A lower bound on the ⁵P energy of Ge²⁸⁺, starting from three moments of the distance between electrons

In Ge²⁸⁺, N = 4 electrons move around a fixed nucleus of charge Z = 32. In atomic units their nonrelativistic Hamiltonian is H = Σ h_i + Σ 1/r_ij, with h = −½∇² − Z/r and the second sum over the 6 pairs. We bound E, the lowest energy with total spin S = 2, orbital angular momentum L = 1 and even parity, in the continuum and not just in a basis set. H conserves those and the z components of S and L, so we fix them all. States and levels of H always mean those of this sector. Working is shown rounded, but the final bounds have been verified in interval arithmetic from the exact integrals. Bounds on E are rounded outwards, and the windows between them come from the printed numbers. Some other working uses unrounded values, so its last digits may not match, and a number printed as zero may only be small.

Shells and pairs
The levels of h are −Z²/2n², which is −512 for the K shell (1s) and −128 for the L shell (2s and 2p). Call everything orthogonal to them external, or X. There h ≥ −Z²/18 = −56.89. All the spins are parallel, so the K shell holds at most one electron. The lowest occupation of the shells is KL³, with a one-electron energy of −(7/8)Z² = −896. Its only ⁵P term comes from the configuration 1s 2s 2p².

The mean of any function of r₁₂ in a pair state is a combination of the direct and exchange radial integrals F^k and G^k of its k-th Legendre component. For Z = 1 these are:
integral | r₁₂ | 1/r₁₂ | 1/r₁₂²
F⁰(1s,2s) | 1007/162 | 17/81 | 0.09007
G⁰(1s,2s) | −896/19683 | 16/729 | 512/10935
F⁰(1s,2p) | 2549/486 | 59/243 | 0.08833
G¹(1s,2p) | −896/2187 | 112/2187 | 256/3645
F⁰(2s,2p) | 2001/256 | 83/512 | 17/420
G¹(2s,2p) | −837/256 | 45/512 | 3/56
F⁰(2p,2p) | 1815/256 | 93/512 | 11/210
F²(2p,2p) | −165/256 | 45/512 | 2/21

They scale as 1/Z, Z and Z². Here are the pair states at Z = 32, with the mean number of pairs that the ⁵P term has in each.
pair | number | integrals | ⟨r₁₂⟩ | ⟨1/r₁₂⟩ | ⟨1/r₁₂²⟩
1s2s ³S | 1 | F⁰ − G⁰ | 0.1957 | 6.014 | 44.28
1s2p ³P° | 2 | F⁰ − (1/3)G¹ | 0.1682 | 7.223 | 66.48
2s2p ³P° | 2 | F⁰ − (1/3)G¹ | 0.2783 | 4.250 | 23.16
2p² ³P | 1 | F⁰ − (1/5)F² | 0.2256 | 5.250 | 34.13

The upper bound
Summed over the pairs, the repulsion is 6.014 + 2·7.223 + 2·4.250 + 5.250 = 34.21, so the hydrogenic state has the energy −861.79. With Z − q in place of Z in its orbitals, it has −(7/8)(Z² − q²) + 1.069(Z − q). That is least at q = 0.611, and gives E ≤ −862.11. Hydrogenic orbitals with the separate charges 32 for 1s, 31.3 for 2s and 30.6 for 2p, made orthogonal in order of n, give E ≤ −862.37.

A first lower bound
Bazley's inequality says that 1/r₁₂ ≥ Π(Π r₁₂ Π)⁻¹Π for any projector Π on pair states. For each pair we may choose Π according to where the other electrons are, since that commutes with everything that acts on the pair. Take Π to project on the KL or LL pair states, whichever makes the number of K electrons 1, and Π = 0 if neither does. The resulting Hamiltonian conserves the occupation of the shells. With one K electron, each pair within the K and L shells keeps a repulsion of 1/⟨r₁₂⟩. All other pairs keep nothing.

In KL³ the repulsion kept is 5.111 + 2·5.946 + 2·3.593 + 4.433 = 28.62, which gives an energy of −867.38. In KL²X, the K and L electrons must have spin 3/2. Of such terms, 1s 2s 2p ⁴P° keeps the least repulsion, 5.111 + 5.946 + 3.593 = 14.65. In the same way, each other occupation that occurs in the sector has a floor under its energy.
occupation | one-electron energy ≥ | lowest term | repulsion kept | floor
KL²X | −824.89 | 1s 2s 2p ⁴P° | 14.65 | −810.24
KLX² | −753.78 | 1s 2s ³S | 5.11 | −748.67
L³X | −440.89 | – | 0 | −440.89
L²X² | −369.78 | – | 0 | −369.78
Of the remaining occupations that symmetry doesn't rule out, KX³ has the lowest floor, −682.67.
Every floor is higher, so E ≥ −867.38.

Spending the spare energy
The other occupations have energy to spare, and we can trade it for more repulsion in the lowest one. Write V = 1/r₁₂, W = Π(Π r₁₂ Π)⁻¹Π and Q = 1 − Π. Bazley's inequality loses Δ = ΠVΠ − W. For any operator Y, expanding (1 − r₁₂Y)†V(1 − r₁₂Y) ≥ 0 gives V ≥ Y + Y† − Y†r₁₂Y. With Y = (1 − τ)W + τVΠ, that is V ≥ ΠVΠ − (1 − τ)²Δ + τ(QVΠ + ΠVQ). The last term takes the pair out of Π, and we remove it by completing a square with any κ > 0:
V ≥ ΠVΠ − (1 − τ)²Δ − τ²σ²/κ − κQ, where σ² = ΠV²Π − (ΠVΠ)².
The best τ is Δκ/(Δκ + σ²), which recovers τΔ. In return, a pair that is outside Π now attracts with strength κ. We use this only where the other electrons' shells are those of KL³ less a pair in Π, with its own κ and τ for KL and LL pairs, and keep Bazley's inequality elsewhere.

For example, 1s2p ³P° has Δ = 7.223 − 1/0.1682 = 1.28 and σ² = 66.48 − 7.223² = 14.3. For small κ a class of pairs recovers about κΔ²/σ². Q can be divided as well. Let a pair with both electrons external pay κ′ in place of κ. If σ′² is the share of σ² that comes from such states, then σ²/κ becomes (σ² − σ′²)/κ + σ′²/κ′. Finding σ′² takes further exact integrals, beyond the three moments. Summed over the pairs:
pairs | Δ | σ² | σ′² | Δ²/σ²
KL | 3.46 | 36.7 | 9.99 | 0.33
LL | 2.13 | 16.8 | 6.95 | 0.27

Each other occupation pays for every pair whose removal leaves the same shells as removing a pair from KL³. Its spare energy, the height of its floor above −867.38, has to cover both that payment and the gain in the bound.
occupation | spare energy | payment
KL²X | 57.14 | κ_KL + 2κ_LL
KLX² | 118.7 | κ′_LL
L³X | 426.5 | 3κ_KL
L²X² | 497.6 | κ′_KL

The occupation with the least to spare for each payment is KL²X. A unit of its spare energy buys at first 0.33 from KL pairs or 0.27/2 = 0.14 from LL pairs, if κ′ = κ. We optimize the prices in several forms, to two digits, and note which occupation has the least left over.
form | κ_KL | κ_LL | κ′_KL | κ′_LL | least left over | gain
all equal | 17 | 17 | 17 | 17 | KL²X | 3.58
only KL pairs | 54 | 0 | 54 | 0 | KL²X | 2.89
only LL pairs | 0 | 27 | 0 | 27 | KL²X | 1.65
κ′ = κ in each class | 31 | 11 | 31 | 11 | KL²X | 3.82
all free | 30 | 11 | 490 | 110 | KL²X | 4.21

The proof
KL pairs: σ²/κ is 26.7/30 + 9.99/490 = 0.911, so take τ = 0.79 ≈ 3.46/(3.46 + 0.911). The loss is 0.21²·3.46 + 0.79²·0.911 = 0.721.
LL pairs: σ²/κ is 9.81/11 + 6.95/110 = 0.955, so take τ = 0.69 ≈ 2.13/(2.13 + 0.955). The loss is 0.31²·2.13 + 0.69²·0.955 = 0.660.
So KL³ keeps a repulsion of 34.21 − 1.38 = 32.83, for an energy of −863.17. After paying, the lowest other floors are −810.24 − 30 − 2·11 = −862.24 for KL²X, −369.78 − 490 = −859.78 for L²X² and −748.67 − 110 = −858.67 for KLX².

Result
−863.18 ≤ E ≤ −862.37. The window of 0.81 is 2.4% of the hydrogenic state's repulsion, where Bazley's inequality alone left 5.01.